Two-electron density-matrix bounds for PBr₂, (5e, 5o)

The model geometry is C2v, with these bond lengths in Å: each P–Br 2.21. Angle: Br1–P–Br2 104°. H is the Coulomb Hamiltonian of 5 electrons in the 5 natural orbitals of a ²B₁ CASSCF/cc-pVDZ solution, with 40 inner orbitals (16 a₁, 5 a₂, 6 b₁, 13 b₂) kept full. This finite model is defined by its integrals in double precision, and its lower bounds say nothing about the continuum.

Orbitals (C2v labels; main atomic weights; outer means beyond the valence shells):
1 (b₂): σ(P–Br); Br 4p 67%, P 3p 31%
2 (a₁): on P; P 3s 59%, P 3p 30%
3 (b₁): P 3pπ
4 (b₂): σ*(P–Br); P 3p 59%, Br 4p 24%, non-valence 14%
5 (a₁): partly outer

The determinant Φ with occupations |22100⟩ and unpaired spins up lies at −5485.5339 hartree. E is H's lowest doublet eigenvalue, in millihartree (mEh) from there, and −E will be called the correlation energy. How closely does each positivity condition bound E, and what does it forbid?

Energy bounds are rounded outwards (lower ones down, upper ones up). The gaps and percentages that follow come from the printed numbers, and are rounded up where marked ≤ and down where marked ≥.

⟨H⟩ is linear in the one- and two-electron density matrices (the moments), so its minimum under conditions that every state obeys is a lower bound, here certified in interval arithmetic. The minimizing moments are called the optimum. With annihilators a, occupations n = a†a and their total N, ⟨B†B⟩ ≥ 0 for any linear combination B of monomials aa (D), a†a† (Q) or a†a (G). For aaa (T1) or a†aa (T2), the three-electron terms cancel in ⟨B†B + BB†⟩ ≥ 0. With S_z = S = 1/2, the sum rules are ⟨X(N↑ − 3)⟩ = ⟨X(N↓ − 2)⟩ = ⟨XS₊⟩ = 0 for X = 1 or a†a. They fix 3 ↑↑, 6 ↑↓ and 1 ↓↓ electron pairs, and 1, 6 and 3 hole pairs. The 153 distinct moments fill blocks of these sizes.
operators | A₁ | A₂ | B₁ | B₂
D, Q, ΔS_z = 0 | 9 | 4 | 4 | 8
D, Q, ΔS_z = ±1 | 2 | 2 | 2 | 4
G, ΔS_z = 0 | 18 | 8 | 8 | 16
G, ΔS_z = ±1 | 9 | 4 | 4 | 8
T1, ΔS_z = ±1/2 | 14 | 12 | 10 | 14
T1, ΔS_z = ±3/2 | 2 | 4 | 2 | 2
T2, ΔS_z = ±1/2 | 52 | 36 | 35 | 52
T2, ΔS_z = ±3/2 | 14 | 12 | 10 | 14

H couples Φ by V = 92 mEh to a function with occupations |20120⟩ that lies Δ = 836 above it, so those two alone reach about Δ/2 − √(V² + Δ²/4) = −10. Full CI (19 ²B₁ functions) gives a state Ψ with the leading weights |22100⟩ 0.970, |20120⟩ 0.011, |21101⟩ 0.0097, |20102⟩ 0.0052, |11111⟩ 0.0022, |02120⟩ 0.0018 and occupations 1.994, 1.956, 1.000, 0.028, 0.023. Ψ proves E ≤ −26.2646 and is numerically exact, so a lower bound's gap to that is its own slack. Among cheaper upper bounds, CISD (14 functions) gives −26.118 and CISDT (18 functions) gives −26.201, with excitations counted by orbital occupations.

In the ladder, Pauli caps each spin orbital at one electron. An eigenvalue is the least value of a condition's mean square over B with coefficients of norm 1, and the last column has those below −10⁻⁵ of the next two conditions, at each optimum.
conditions | E ≥ | gap | gap over −E | seconds | eigenvalues
D | −706 | 679.7354 | 2588% | 0.04 | Q −1.5, G −3.8
D+Pauli | −361 | 334.7354 | 1274% | 0.04 | Q −0.92, G −2.1
DQ | −42.80 | 16.5354 | 63% | 0.07 | G −0.084, T1 −0.040
DG | −29.07 | 2.8054 | 11% | 0.09 | Q −0.012, T1 −0.011
DQG | −27.288 | 1.0234 | 3.9% | 0.1 | T1 −0.0037, T2 −0.0061
DQG+T1 | −26.2882 | 0.0236 | 0.090% | 0.2 | T2 −0.00009
DQG+T2 | −26.2648 | 0.0002 | ≤ 0.00077% | 0.6 | –
DQG+T1+T2 | −26.2648 | 0.0002 | ≤ 0.00077% | 0.6 | –

D alone lets orbital 1 [σ(P–Br)] hold 2.43 electrons, and Pauli closes 51% of the D gap.

The D+Pauli optimum violates Q, for example on orbital 1 [σ(P–Br)]. For B = a†₁↑a†₁↓, B†B = (1−n₁↑)(1−n₁↓) = 1 − n₁↑ − n₁↓ + n₁↑n₁↓ has the mean 0.002 in Ψ, but −0.864 in that optimum. In all, Q closes 95% of the D+Pauli gap. Imposing this inequality alone gives E ≥ −273, or 28% of the gain from Q.

The DQ optimum violates G, for example on orbitals 1 [σ(P–Br)] and 2 [on P]. Take B₁ = a†₂↑a₁↓ and B₂ = a†₁↑a₂↓.
rounded mean of | Ψ | DQ
B₁†B₁ = n₁↓(1−n₂↑) = n₁↓ − n₁↓n₂↑ | 0.018 | 0.008
B₂†B₂ = (1−n₁↑)n₂↓ = n₂↓ − n₁↑n₂↓ | 0.002 | 0.003
B₁†B₂ = a†₁↓a₂↑a†₁↑a₂↓ = −a†₁↑a†₁↓a₂↓a₂↑ | −0.005 | −0.018
In the last column the cross term's size exceeds the Cauchy–Schwarz limit √(0.008×0.003) = 0.005. For B = B₁ + B₂, ⟨B†B⟩ = 0.008 + 0.003 − 2×0.018 = −0.025, against 0.010 in Ψ. In all, G closes 94% of the DQ gap. Imposing this 2×2 block alone gives E ≥ −41.27, or 9.9% of the gain from G. All of G on these 2 orbitals gives E ≥ −40.64, or 14% of that gain.

The DG optimum violates Q, for example on orbitals 1 [σ(P–Br)] and 4 [σ*(P–Br)]. Take B₁ = a†₄↑a†₄↓ and B₂ = a†₁↑a†₁↓.
rounded mean of | Ψ | DG
B₁†B₁ = (1−n₄↑)(1−n₄↓) = 1 − n₄↑ − n₄↓ + n₄↑n₄↓ | 0.985 | 0.983
B₂†B₂ = (1−n₁↑)(1−n₁↓) = 1 − n₁↑ − n₁↓ + n₁↑n₁↓ | 0.002 | 0.001
B₁†B₂ = a₄↓a₄↑a†₁↑a†₁↓ = a†₁↑a†₁↓a₄↓a₄↑ | −0.042 | −0.066
In the last column the cross term's size exceeds the Cauchy–Schwarz limit √(0.983×0.001) = 0.031. For B = B₁ + 10B₂, ⟨B†B⟩ = 0.983 + 100×0.001 − 20×0.066 = −0.237, against 0.345 in Ψ. In all, Q closes 64% of the DG gap. Imposing this 2×2 block alone gives E ≥ −28.76, or 17% of the gain from Q. All of Q on these 2 orbitals gives E ≥ −28.60, or 26% of that gain.

The DQG optimum violates T1, for example on orbitals 2 [on P], 4 [σ*(P–Br)] and 5 [partly outer]. Take B₁ = a₅↑a₄↓a₄↑ and B₂ = a₅↑a₂↓a₂↑ (braces are anticommutators).
rounded mean of | Ψ | DQG
{B₁†, B₁} = n₄↑n₄↓n₅↑ + (1−n₄↑)(1−n₄↓)(1−n₅↑) = 1 − n₄↑ − n₄↓ − n₅↑ + n₄↑n₄↓ + n₄↑n₅↑ + n₄↓n₅↑ | 0.9716 | 0.9760
{B₂†, B₂} = n₂↑n₂↓n₅↑ + (1−n₂↑)(1−n₂↓)(1−n₅↑) | 0.0108 | 0.0090
{B₁†, B₂} = [n₅↑ + (1−n₅↑)]a†₄↑a†₄↓a₂↓a₂↑ = a†₄↑a†₄↓a₂↓a₂↑ | −0.1017 | −0.1039
In the last column the cross term's size exceeds the Cauchy–Schwarz limit √(0.9760×0.0090) = 0.0937. For B = B₁ + 8B₂, ⟨B†B + BB†⟩ = 0.9760 + 64×0.0090 − 16×0.1039 = −0.1104, against 0.0356 in Ψ. In all, T1 closes 98% of the DQG gap. Imposing this 2×2 block alone gives E ≥ −27.122, or 17% of the gain from T1. All of T1 on these 3 orbitals gives E ≥ −26.961, or 33% of that gain.

The DQG optimum violates T2, for example on orbitals 2 [on P], 3 [P 3pπ] and 5 [partly outer]. Take B₁ = a†₃↓a₃↑a₂↑ and B₂ = a†₂↓a₅↑a₂↑.
rounded mean of | Ψ | DQG
{B₁†, B₁} = n₂↑n₃↑(1−n₃↓) + (1−n₂↑)(1−n₃↑)n₃↓ = n₃↓ + n₂↑n₃↑ − n₂↑n₃↓ − n₃↑n₃↓ | 0.9747 | 0.9778
{B₂†, B₂} = n₂↑(1−n₂↓)n₅↑ + (1−n₂↑)n₂↓(1−n₅↑) | 0.0070 | 0.0048
{B₁†, B₂} = −[n₂↑ + (1−n₂↑)]a†₂↓a†₃↑a₅↑a₃↓ = −a†₂↓a†₃↑a₅↑a₃↓ | −0.0795 | −0.0825
In the last column the cross term's size exceeds the Cauchy–Schwarz limit √(0.9778×0.0048) = 0.0685. For B = B₁ + 9B₂, ⟨B†B + BB†⟩ = 0.9778 + 81×0.0048 − 18×0.0825 = −0.1184, against 0.1107 in Ψ. In all, T2 closes 99.98% of the DQG gap. Imposing this 2×2 block alone gives E ≥ −27.130, or 15% of the gain from T2. All of T2 on these 3 orbitals gives E ≥ −26.947, or 33% of that gain.

The DQG+T1 optimum violates T2, for example on orbitals 1 [σ(P–Br)], 2 [on P], 3 [P 3pπ], 4 [σ*(P–Br)] and 5 [partly outer]. Take B₁ = a†₃↑a₄↓a₃↓, B₂ = a†₅↑a₄↓a₂↓, B₃ = a†₄↑a₅↓a₂↓ and B₄ = a†₄↑a₄↓a₁↓, with {B₁†, B₃} = 0.
rounded mean of | Ψ | DQG+T1
{B₁†, B₁} = (1−n₃↑)n₃↓n₄↓ + n₃↑(1−n₃↓)(1−n₄↓) = n₃↑ − n₃↑n₃↓ − n₃↑n₄↓ + n₃↓n₄↓ | 0.979558 | 0.979475
{B₂†, B₂} = n₂↓n₄↓(1−n₅↑) + (1−n₂↓)(1−n₄↓)n₅↑ | 0.013528 | 0.013546
{B₃†, B₃} = n₂↓(1−n₄↑)n₅↓ + (1−n₂↓)n₄↑(1−n₅↓) | 0.010781 | 0.010808
{B₄†, B₄} = n₁↓(1−n₄↑)n₄↓ + (1−n₁↓)n₄↑(1−n₄↓) | 0.000762 | 0.000744
{B₁†, B₂} = −[n₄↓ + (1−n₄↓)]a†₃↓a†₅↑a₃↑a₂↓ = −a†₃↓a†₅↑a₃↑a₂↓ | −0.079549 | −0.079607
{B₁†, B₄} = −[n₄↓ + (1−n₄↓)]a†₃↓a†₄↑a₃↑a₁↓ = −a†₃↓a†₄↑a₃↑a₁↓ | 0.014705 | 0.014990
{B₂†, B₃} = −[n₂↓ + (1−n₂↓)]a†₄↑a†₄↓a₅↓a₅↑ = −a†₄↑a†₄↓a₅↓a₅↑ | −0.007874 | −0.007893
{B₂†, B₄} = −[n₄↓ + (1−n₄↓)]a†₂↓a†₄↑a₅↑a₁↓ = −a†₂↓a†₄↑a₅↑a₁↓ | 0.000578 | 0.000636
{B₃†, B₄} = [(1−n₄↑) + n₄↑]a†₂↓a†₅↓a₄↓a₁↓ = a†₂↓a†₅↓a₄↓a₁↓ | −0.001684 | −0.001659
For B = B₁ + 8B₂ + 3B₃ − 18B₄, the last column gives ⟨B†B + BB†⟩ = 0.979475 + 64×0.013546 + 9×0.010808 + 324×0.000744 − 16×0.079607 − 36×0.014990 − 48×0.007893 − 288×0.000636 + 108×0.001659 = −0.011465, against 0.024559 in Ψ. In all, T2 closes 99.2% of the DQG+T1 gap. Imposing this 4×4 block alone gives E ≥ −26.2863, or 8.1% of the gain from T2.

The optima's moments, here and above, are uncertified. In this selection, n with no arrow counts both spins, and S is an orbital's spin.
rounded mean of | Ψ | DQG+T1+T2 | DQG+T1 | DQG | DQ
n₁ | 1.994 | 1.994 | 1.993 | 1.990 | 1.966
n₂ | 1.956 | 1.956 | 1.956 | 1.957 | 1.947
n₃ | 1.000 | 1.000 | 1.000 | 1.000 | 1.000
n₄ | 0.028 | 0.028 | 0.028 | 0.029 | 0.049
n₅ | 0.023 | 0.023 | 0.023 | 0.024 | 0.037
a†₄↑a†₄↓a₂↓a₂↑ | −0.102 | −0.102 | −0.102 | −0.104 | −0.115
a†₅↑a†₅↓a₂↓a₂↑ | −0.071 | −0.071 | −0.071 | −0.072 | −0.105
a†₄↑a†₄↓a₁↓a₁↑ | −0.042 | −0.042 | −0.042 | −0.046 | −0.121
S₂·S₃ | −0.005 | −0.005 | −0.005 | −0.004 | −0.002
S₃·S₅ | −0.005 | −0.005 | −0.005 | −0.005 | −0.002

So −26.2648 ≤ E ≤ −26.2646. CISD provably holds at least 26.118/27.288 ≥ 95.7% of the correlation energy by DQG, and 26.118/26.2648 ≥ 99.4% by DQG+T1+T2.